A Delsarte–Yudin test of the axes through the tensor product of simplices with 8 and 9 vertices as a ground state of 1/r⁴ on ℝP⁵⁵

N = 72 undirected axes in ℝ⁵⁶ act as classical particles. Two at an angle θ have the distance r = sin θ. The energy E sums 1/r⁴ over all 2556 pairs, and E₀ is its minimum. The candidate is the axes through the tensor products of unit vectors to the vertices of regular simplices of 8 and 9 points.

Bounds are rounded outwards (lower ones down, upper ones up). Unlike other decimals, differences from a bound (also as percentages) use its printed value.

Inner products multiply. Changing a factor contributes −1/7 and −1/8 respectively, in 7 and 8 ways. For axes these inner products are squared.

With t = cos²θ, a pair has f(t) = 1/(1 − t)². The zonal polynomials of ℝP⁵⁵ are P₁ = (56t − 1)/55, P₂ = (1160t² − 116t + 1)/1045, P₃ = (15872t³ − 3720t² + 180t − 1)/12331, P₄ = (5936128t⁴ − 2444288t³ + 277760t² − 8680t + 35)/3760955, P₅ = (1531904t⁵ − 957440t⁴ + 191488t³ − 14080t² + 320t − 1)/752191, … Decimals are calculated from unrounded values, and then rounded.
t | partners n | f | P₁ | P₂ | P₃ | P₄ | P₅
1/3136 | 56 | 1.0006380603 | −1/56 | 1133/1229312 | −7.6472×10⁻⁵ | 8.5777×10⁻⁶ | −1.1957×10⁻⁶
1/64 | 8 | 4096/3969 | −1/440 | −271/535040 | 13/166144 | −1.1110×10⁻⁵ | 1.6450×10⁻⁶
1/49 | 7 | 2401/2304 | 1/385 | −193/228095 | 0.00010210 | −1.2285×10⁻⁵ | 1.5067×10⁻⁶
So E/N = ½ Σ n f = 35.793210056. The candidate's structure factors S_k = 1 + Σ n P_k are S₁ = 0, S₂ = 597375/573496, S₃ = 0.99706, S₄ = 1.0003, S₅ = 0.99996, so it's a 1-design. Any configuration's S_k are sums of squares, and for h = Σ c_k P_k,
2E/N = 72c₀ − h(1) + Σ n (f − h) + Σ_(k≥1) c_k S_k.
A bound needs h ≤ f and c₁, c₂, … ≥ 0.

Interpolating f at its own 1/3136, 1/3136, 1/64, 1/64, 1/49, 1/49 gives Newton coefficients 1.0006380603, 2.0019144861, 3.0663473679, 4.164067382, 5.3269508013, 6.5364803754, and h = 1.0388444265 + 2.3170214054 P₁ + 3.8350290647 P₂ + 5.3746146414 P₃ + 5.7467495087 P₄ + 3.209523384 P₅. It proves E₀/N ≥ 26.637, and misses the candidate by (c₂S₂ + c₃S₃ + c₄S₄ + c₅S₅)/2 ≈ 9.16.

With S₁ = 0 the 71 partners have the mean t = 2/497, so Jensen's inequality suggests a tangent nearby. At t = 1/200, f = 40000/39601 and f′ = 2.0303025189, so the tangent is h = 1.0361793927 + 1.9940471168 P₁. The slack f − h = (40000/7880599)(t − 1/200)²(599 − 400t)/(1 − t)² is nonnegative on [0, 1). Hence E₀/N ≥ (72c₀ − h(1))/2 ≈ (72 × 1.0361793927 − 120000/39601)/2, and
35.78734 ≤ E₀/N ≤ 35.79322.

These bounds differ by 0.00588, which is 0.54% of the 1.09 saved over random positions. Of the slack, 31.8% comes from t = 1/3136, 23.9% from t = 1/64 and 44.3% from t = 1/49. The candidate is not a ground state: numerical descent reaches a verified E/N ≤ 35.78782, which is below the candidate's E/N by 0.00539, or 92% of the gap. So 35.78734 ≤ E₀/N ≤ 35.78782.